Ground-state bootstrap of a soft mode with two components

On the whole of ℝ², with ħ = 1, H = ½(p_x² + p_y²) + V and
  V = −0.5(x² + y²) − 0.5(x² + y²)² − x²y² + 0.5(x² + y²)³ + x².
Bound the ground energy E₀ on both sides.

Bounds, including derived ones, are rounded outwards (lower ones down, upper ones up). Widths, growth factors and percentages come from the printed numbers, and keep two significant digits.

Expanded, V = 0.5x⁶ + 1.5x⁴y² + 1.5x²y⁴ + 0.5y⁶ − 0.5x⁴ − 2x²y² − 0.5y⁴ + 0.5x² − 0.5y². The ground state is invariant under y → −y and x → −x. The partial derivatives of V are
  V_x = 3x⁵ + 6x³y² + 3xy⁴ − 2x³ − 4xy² + x
  V_y = 3x⁴y + 6x²y³ + 3y⁵ − 4x²y − 2y³ − y
Stationarity, ⟨[H, O]⟩ = 0, gives
  O = xp_x: ⟨p_x²⟩ = 3⟨x⁶⟩ + 6⟨x⁴y²⟩ + 3⟨x²y⁴⟩ − 2⟨x⁴⟩ − 4⟨x²y²⟩ + ⟨x²⟩
  O = yp_y: ⟨p_y²⟩ = 3⟨x⁴y²⟩ + 6⟨x²y⁴⟩ + 3⟨y⁶⟩ − 4⟨x²y²⟩ − 2⟨y⁴⟩ − ⟨y²⟩
So E₀ = ⟨ε⟩, with ε = 2x⁶ + 6x⁴y² + 6x²y⁴ + 2y⁶ − 1.5x⁴ − 6x²y² − 1.5y⁴ + x² − y².

Every state has ⟨O†O⟩ ≥ 0, and the ground state also has ⟨O†[H, O]⟩ ≥ 0, as O cannot lower its energy. For O = ∂_x + W, with a polynomial W, these are ⟨P⟩ ≥ 0 and ⟨N⟩ ≥ 0, where
  P = xV_x + W² − W_x, N = ½V_xx − 2WV_x + 0.5|∇W|², and likewise in the other variables.

From below:
  O = ∂_x + 1.2x + 0.4x³: P₁ = 3.16x⁶ + 6x⁴y² + 3x²y⁴ − 1.04x⁴ − 4x²y² + 1.24x² − 1.2
  O = ∂_y + 0.3y + 0.5x²y + 0.7y³: P₂ = 3.25x⁴y² + 6.7x²y⁴ + 3.49y⁶ − 3.7x²y² − 1.58y⁴ − 0.5x² − 3.01y² − 0.3
  ε − 0.5P₁ − 0.5P₂ = 0.42x⁶ + 1.375x⁴y² + 1.15x²y⁴ + 0.255y⁶ − 0.98x⁴ − 2.15x²y² − 0.71y⁴ + 0.63x² + 0.505y² + 0.75
This equals 0.73 + Σ vᵀGv, where the positive pivots of G's Gaussian elimination show that it is a sum of squares:
  v = (x², 1), G = [0.0956, −0.0408; −0.0408, 0.02], pivots ≈ 0.096, 0.0026
  v = (xy², x³, x), G = [0.4744, 0.4307, −0.5785; 0.4307, 0.42, −0.5378; −0.5785, −0.5378, 0.7116], pivots ≈ 0.47, 0.029, 6.9×10⁻⁴
  v = (y³, x²y, y), G = [0.255, 0.3378, −0.355; 0.3378, 0.5136, −0.4965; −0.355, −0.4965, 0.505], pivots ≈ 0.26, 0.066, 3.8×10⁻⁴
Hence E₀ ≥ 0.73.

From above:
  O = ∂_x − 6.9x + 6x³ + 4.6xy²: P₃ = 39x⁶ + 61.2x⁴y² + 24.16x²y⁴ − 84.8x⁴ − 67.48x²y² + 30.61x² − 4.6y² + 6.9
  O = ∂_x + 2.7x + 0.2xy²: N₄ = −1.2x⁶y² − 2.4x⁴y⁴ − 1.2x²y⁶ − 16.2x⁶ − 31.6x⁴y² − 14.6x²y⁴ + 18.3x⁴ + 30.28x²y² + 1.52y⁴ − 8.4x² − 1.46y² + 4.145
  O = ∂_y − 6.9y + 5.8x²y + 4.4y³: P₅ = 36.64x⁴y² + 57.04x²y⁴ + 22.36y⁶ − 84.04x²y² − 62.72y⁴ − 5.8x² + 33.41y² + 6.9
  O = ∂_y + 3.1y − 0.1x²y: N₆ = 0.6x⁶y² + 1.2x⁴y⁴ + 0.6x²y⁶ − 19.4x⁴y² − 37.6x²y⁴ − 18.6y⁶ + 1.505x⁴ + 33.62x²y² + 19.9y⁴ − 2.31x² + 3.2y² + 4.305
  −ε − 0.0191P₃ − 0.175N₄ − 0.0212P₅ − 0.134N₆ = 0.1296x⁶y² + 0.2592x⁴y⁴ + 0.1296x²y⁶ + 0.0901x⁶ + 0.183912x⁴y² − 0.077304x²y⁴ + 0.018368y⁶ − 0.28449x⁴ − 0.733564x²y² − 0.102936y⁴ + 0.317849x² + 0.206268y² − 1.580315
This equals −1.580315 + Σ vᵀGv:
  v = (xy², x³, x), G = [0.201696, 0.094456, −0.245282; 0.094456, 0.0901, −0.142245; −0.245282, −0.142245, 0.317849], pivots ≈ 0.20, 0.046, 0.0032
  v = (y³, x²y, y), G = [0.018368, 0.0595, −0.051468; 0.0595, 0.393, −0.276; −0.051468, −0.276, 0.206268], pivots ≈ 0.018, 0.20, 0.0024
  v = (x³y + xy³, xy), G = [0.1296, −0.199; −0.199, 0.309], pivots ≈ 0.13, 0.0034
Hence E₀ ≤ 1.580315.

Give weight 1 to x and y and weight 3 to each momentum. Both conditions, for all O up to a total weight, and stationarity, for products of two such O, form a semidefinite program in the moments. Its least and greatest ⟨H⟩ bound E₀, and its duals are checked exactly. The width between the bounds is relative to the zero-point energy, E₀ − min V ≈ 1.39.

constraints | free moments | lower | upper | width | seconds
⟨V⟩ with position moments only | 9 | −0.5001 | none | — | 0.03
weight 3, without ⟨O†[H, O]⟩ ≥ 0 | 9 | 0.76 | none | — | 0.03
weight 3 (12 operators) | 12 | 0.76 | 1.58 | 0.59 | 0.07
weight 4 (21 operators) | 21 | 0.825 | 0.974 | 0.11 | 0.1
weight 5 (33 operators) | 31 | 0.8844 | 0.900 | 0.011 | 0.2
weight 6 (51 operators) | 42 | 0.88731 | 0.88806 | 5.4×10⁻⁴ | 0.5
weight 7 (75 operators) | 57 | 0.88752542 | 0.88752685 | 1.0×10⁻⁶ | 1
weight 8 (105 operators) | 75 | 0.88752588 | 0.88752590 | 1.4×10⁻⁸ | 2

Trial states give E₀ ≤ 0.905 (Hartree product) and E₀ ≤ 0.88752590 (44 oscillator states a variable). The bootstrap's upper bound passes the first at weight 5.

With constraints left out at weight 6, each bound's distance from the opposite end of the best interval, [0.88752588, 0.88752590], grows by the factor in brackets:

restriction | lower | upper
no product of two momenta | 0.88717 (×1.6) | 0.88846 (×1.7)
no O above weight 3 mixes variables | 0.873 (×67) | 1.00 (×210)
⟨O†[H, O]⟩ ≥ 0 only to weight 5, stationarity kept | 0.8857 (×8.5) | 0.8889 (×2.6)
⟨O†O⟩ only to weight 5 | 0.88702 (×2.3) | 0.8927 (×9.7)
no O of weight 6 acts on x | 0.8857 (×8.5) | 0.8932 (×11)

The same constraints bound other means. The further columns are uncertified.

mean of | certified at weight 6 | a loose optimum at weight 3, without ⟨O†[H, O]⟩ ≥ 0 | Hartree product state
x² | [0.29046, 0.29079] | 0.31 | 0.28
y² | [0.39833, 0.39926] | 0.38 | 0.39
x²y² | [0.10327, 0.10362] | 0.13 | 0.11
x⁴ | [0.22303, 0.22337] | 0.27 | 0.21
p_x² | [0.90525, 0.90578] | 0.82 | 0.92

The covariance of x² and y² is in [−0.01284, −0.01207], so they are anticorrelated. O = y − 0.06x²y − 0.12y³ has zero mean, ⟨O[H, O]⟩ ≤ 0.3672 and ⟨O²⟩ ≥ 0.3036, so E₁ − E₀ ≤ 1.210 (diagonalization gives 1.205). A Gaussian with variances 0.26 and 0.31 gives E₀ ≤ 1.015, above the best upper bound by 9.2% of the zero-point energy.